Stability against breakup of charges (+5, −1, −1, −1, −2) of masses (∞, 10, 1.5, 1, 1)

Five point charges move in continuous three-dimensional space, with H = Σ pᵢ²/2mᵢ + Σᵢ<ⱼ qᵢqⱼ/rᵢⱼ and ħ = 1. Particles 1 to 5 have charges +5, −1, −1, −1, −2 and masses ∞, 10, 1.5, 1, 1. E is the bottom of the spectrum. Labels such as 12 name groups of particles. Is there a bound state, and by how much?

All bounds are rounded outwards (lower ones down, upper ones up). Percentages come from the printed numbers and, except the first trial function's, are rounded down.

By the HVZ theorem the continuum starts at the lowest breakup into two fragments. A trial energy proves binding only against lower bounds on those. A fragment with no attraction counts as 0, and a pair with attraction −g/r and ν = 1/mᵢ + 1/mⱼ has −g²/(2ν). Triples are bounded below by a verified local energy (Barta) or by their pairs, and quadruples by a splitting into triples. Upper bounds come from Gaussians or from their own breakups. Rounded outwards:
12: g = 5, ν = 0.1, energy −125
13: g = 5, ν = 2/3, energy −18.75
14: g = 5, ν = 1, energy −12.5
15: g = 10, ν = 1, energy −50
123: [−137.370, −137.146], at least 9.7% below its pair 12
124: [−133.282, −133.046], at least 6.4% below its pair 12
125: [−157.981, −157.666], at least 26% below its pair 12
134: [−27.782, −27.731], at least 47% below its pair 13
135: [−59.158, −59.033], at least 18% below its pair 15
145: [−55.564, −55.322], at least 10% below its pair 15
1234: [−142.685, −142.394]
1235: [−162.658, −162.127]
1245: [−160.606, −160.141]
1345: [−62.227, −61.910]

The breakups are:
fragments | their charges | energy
1235 + 4 | +1, −1 | [−162.658, −162.127]
1245 + 3 | +1, −1 | [−160.606, −160.141]
125 + 34 | +2, −2 | [−157.981, −157.666]
1234 + 5 | +2, −2 | [−142.685, −142.394]
123 + 45 | +3, −3 | [−137.370, −137.146]
124 + 35 | +3, −3 | [−133.282, −133.046]
345 + 12 | −4, +4 | −125
1345 + 2 | +1, −1 | [−62.227, −61.910]
135 + 24 | +2, −2 | [−59.158, −59.033]
145 + 23 | +2, −2 | [−55.564, −55.322]
234 + 15 | −3, +3 | −50
134 + 25 | +3, −3 | [−27.782, −27.731]
245 + 13 | −4, +4 | −18.75
235 + 14 | −4, +4 | −12.5
2345 + 1 | −5, +5 | 0
The lowest is 1235 + 4. If the lowest breakup has oppositely charged fragments, their 1/r tail binds them. Here every breakup is of that type. So the system is bound whatever a trial function gives.

A first trial function is exp(−Σ aᵢⱼrᵢⱼ²), with a₁₂ = 710, a₁₃ = 4.0, a₁₄ = 0.41, a₁₅ = 18 and the rest zero. Its kinetic energy is (3/2)Σaν ≈ (3/2)(710 × 0.1 + 4.0 × 2/3 + 0.41 × 1 + 18 × 1) ≈ 138.1. Each ⟨1/r⟩ is √(8/(πΩ)), where Ω is the pair's resistance in a network of conductances aᵢⱼ: Ω₁₂ = 0.001408, Ω₁₃ = 0.2500, Ω₁₄ = 2.439, Ω₁₅ = 0.05556, Ω₂₃ = 0.2514, Ω₂₄ = 2.440, Ω₂₅ = 0.05696, Ω₃₄ = 2.689, Ω₃₅ = 0.3056, Ω₄₅ = 2.495. The potential energy is −5 × 42.53 − 5 × 3.192 − 5 × 1.022 − 10 × 6.770 + 3.183 + 1.022 + 2 × 6.686 + 0.9731 + 2 × 2.887 + 2 × 1.010 ≈ −275.1. The total, about −137.0, is 16% short of −162.658.

Sums of such Gaussians, with every aᵢⱼ locally optimized as a random search adds terms, under a growing cap on their widths, give in ball arithmetic the upper bounds U. Margins are relative, and rounded down.
Gaussians | U | margin below −162.658 | below −162.127 (no proof) | seconds
1 | −136.9 | −15.9% | −15.6% | 0.04
4 | −158.6 | −2.50% | −2.18% | 0.2
12 | −161.7 | −0.589% | −0.264% | 0.8
35 | −162.656 | −0.00123% | 0.326% | 1.8
100 | −162.915 | 0.158% | 0.486% | 4.9
300 | −162.964 | 0.188% | 0.516% | 22
With one Gaussian, this search's gain over the function above is lost in the rounding.

U first passes −162.658 with 100 Gaussians. The system is bound, by at least 0.306. A separate splitting of H into triples gives E ≥ −163.87, so the binding energy is at most 1.75.

In the last trial state (⟨1/r⟩ is rounded so as to raise the energy, and ⟨r⟩ is uncertified):
pairs | qᵢqⱼ | ⟨1/r⟩ | ⟨r⟩ | ⟨r⟩ of the pair alone
12 | −5 | 49.753 | 0.0302 | 0.0300
13 | −5 | 4.3166 | 0.376 | 0.200
14 | −5 | 1.7828 | 0.937 | 0.300
15 | −10 | 7.8578 | 0.195 | 0.150
23 | +1 | 4.2350 | 0.377 | –
24 | +1 | 1.7739 | 0.938 | –
25 | +2 | 7.5027 | 0.199 | –
34 | +1 | 1.3792 | 1.05 | –
35 | +2 | 3.1728 | 0.444 | –
45 | +2 | 1.5879 | 0.970 | –